The order of levels in a quadratic potential with a 1/r⁴ core in three dimensions

(a) A particle in three dimensions has H = −∇² + V with V = r² + 1/(2r⁴) (ħ²/2m = 1). Let E(n, ℓ) be the level with n radial nodes and angular momentum ℓ ≥ 0. Place E(1, 1) among the nodeless levels E(0, ℓ).
(b) Place E(1, 2) among the nodeless levels E(0, ℓ). The rest is as in (a).

Bounds are rounded outwards (lower ones down, upper ones up). Percentages come from the rounded numbers as printed.

(a) Sector ℓ = 1. Writing ψ = rYf(r), with Y a spherical harmonic, makes f a radial function in 5 dimensions, with ∇²f = f″ + 4f′/r and weight r⁴. The isotonic potential V₀ = r² + 13/(16r²) has levels eₙ = 4n + 11/2. Since
  r⁴(V − V₀ + 1/3) = r⁴/3 − 13r²/16 + 1/2 = (1/3)(r² − 39/32)² + 5/1024 ≥ 0
min–max gives E(1, 1) ≥ 19/2 − 1/3 = 55/6.

Take φ = r^(3/4) e^(−9r²/16) and the orthogonal χ = (r² − 26/9)φ. Matrix elements are taken as (g, Hh) = ∫(g′h′ + Vgh). Averaging over the normalized φ², ⟨rⁿ⁺²⟩/⟨rⁿ⟩ = 2(2n + 13)/9, so ⟨1/r⁴⟩ = 9/20, ⟨1/r²⟩ = 1/2, ⟨r²⟩ = 26/9, ⟨r⁴⟩ = 884/81 and ⟨r⁶⟩ = 12376/243. Then
  (φ, Hφ) = ⟨145r²/64 − 27/16 + 9/(16r²) + 1/(2r⁴)⟩ = 1885/288 − 27/16 + 9/32 + 9/40 = 1931/360
  (φ, Hχ) = ⟨145r⁴/64 − 3019r²/288 + 111/16 − 9/(8r²) − 13/(9r⁴)⟩ = 32045/1296 − 39247/1296 + 111/16 − 9/16 − 13/20 = 68/405
  (χ, Hχ) = ⟨145r⁶/64 − 347r⁴/18 + 31895r²/648 − 51/2 + 65/(36r²) + 338/(81r⁴)⟩ = 224315/1944 − 153374/729 + 414635/2916 − 51/2 + 65/72 + 169/90 = 29734/1215
  ‖χ‖² = ⟨r⁴ − 52r²/9 + 676/81⟩ = 884/81 − 1352/81 + 676/81 = 208/81
The Ritz values solve (E − 1931/360)(E − 14867/1560) = 289/26325, so E(0, 1) ≤ 8713/1170 − √((9749/4680)² + 289/26325) < 5.37 and E(1, 1) ≤ 8713/1170 + √((9749/4680)² + 289/26325) < 9.54.

Sector ℓ = 3, where ψ = r³f(r) times a harmonic and the weight is r⁸. Take f = φ = e^(−r²/2), so that f′/φ = −r. Averaging over the normalized φ², ⟨rⁿ⁺²⟩/⟨rⁿ⟩ = (n + 9)/2, so ⟨1/r⁴⟩ = 4/35 and ⟨r²⟩ = 9/2. Then
  kinetic = ⟨r²⟩ = 9/2
  potential = ⟨r² + 1/(2r⁴)⟩ = 9/2 + 2/35 = 319/70
and E(0, 3) ≤ 9/2 + 319/70 = 317/35 < 9.06.

Sector ℓ = 4, where ψ = r⁴f(r) times a harmonic and the weight is r¹⁰. Here H ≥ inf U with U = V + div W − W² and div W = W′ + 10W/r. For W = r,
  div W = 11 and W² = r²
  U = 11 + 1/(2r⁴)
  r⁴(U − 11) = 1/2 ≥ 0
so E(0, 4) ≥ 11.

So E(0, 3) < E(1, 1) < E(0, 4), with 9.16 ≤ E(1, 1) ≤ 9.54, a width of 9.2% of its numerical height above E(0, 1). Numerically (uncertified), E(1, 1) ≈ 9.495, E(0, 1) ≈ 5.342, E(0, 3) ≈ 9.056 and E(0, 4) ≈ 11.031.

(b) Sector ℓ = 2. Writing ψ = r²Yf(r), with Y a spherical harmonic, makes f a radial function in 7 dimensions, with ∇²f = f″ + 6f′/r and weight r⁶. The isotonic potential V₀ = r² + 61/(144r²) has levels eₙ = 4n + 43/6. Since
  r⁴(V − V₀ + 9/98) = 9r⁴/98 − 61r²/144 + 1/2 = (9/98)(r² − 7/3)² + 5r²/1008 ≥ 0
min–max gives E(1, 2) ≥ 67/6 − 9/98 = 1628/147.

Take φ = r^(1/4) e^(−r²/2) and the orthogonal χ = (r² − 15/4)φ. Averaging over the normalized φ², ⟨rⁿ⁺²⟩/⟨rⁿ⟩ = (2n + 15)/4, so ⟨1/r⁴⟩ = 16/77, ⟨1/r²⟩ = 4/11, ⟨r²⟩ = 15/4, ⟨r⁴⟩ = 285/16 and ⟨r⁶⟩ = 6555/64. Then
  (φ, Hφ) = ⟨2r² − 1/2 + 1/(16r²) + 1/(2r⁴)⟩ = 15/2 − 1/2 + 1/44 + 8/77 = 2195/308
  (φ, Hχ) = ⟨2r⁴ − 10r² + 39/16 + 17/(64r²) − 15/(8r⁴)⟩ = 285/8 − 75/2 + 39/16 + 17/176 − 30/77 = 83/308
  (χ, Hχ) = ⟨2r⁶ − 39r⁴/2 + 831r²/16 − 43/4 − 735/(256r²) + 225/(32r⁴)⟩ = 6555/32 − 11115/32 + 12465/64 − 43/4 − 735/704 + 225/154 = 51661/1232
  ‖χ‖² = ⟨r⁴ − 15r²/2 + 225/16⟩ = 285/16 − 225/8 + 225/16 = 15/4
The Ritz values solve (E − 2195/308)(E − 51661/4620) = 6889/355740, so E(0, 2) ≤ 42293/4620 − √((2342/1155)² + 6889/355740) < 7.122 and E(1, 2) ≤ 42293/4620 + √((2342/1155)² + 6889/355740) < 11.187.

Sector ℓ = 4, where ψ = r⁴f(r) times a harmonic and the weight is r¹⁰. Take f = φ = e^(−r²/2), so that f′/φ = −r. Averaging over the normalized φ², ⟨rⁿ⁺²⟩/⟨rⁿ⟩ = (n + 11)/2, so ⟨1/r⁴⟩ = 4/63 and ⟨r²⟩ = 11/2. Then
  kinetic = ⟨r²⟩ = 11/2
  potential = ⟨r² + 1/(2r⁴)⟩ = 11/2 + 2/63 = 697/126
and E(0, 4) ≤ 11/2 + 697/126 = 695/63 < 11.032.

Sector ℓ = 5, where ψ = r⁵f(r) times a harmonic and the weight is r¹². Here H ≥ inf U with U = V + div W − W² and div W = W′ + 12W/r. For W = r,
  div W = 13 and W² = r²
  U = 13 + 1/(2r⁴)
  r⁴(U − 13) = 1/2 ≥ 0
so E(0, 5) ≥ 13.

So E(0, 4) < E(1, 2) < E(0, 5), with 11.074 ≤ E(1, 2) ≤ 11.187, a width of 2.8% of its numerical height above E(0, 2). Numerically (uncertified), E(1, 2) ≈ 11.1781, E(0, 2) ≈ 7.1203, E(0, 4) ≈ 11.0314 and E(0, 5) ≈ 13.0201.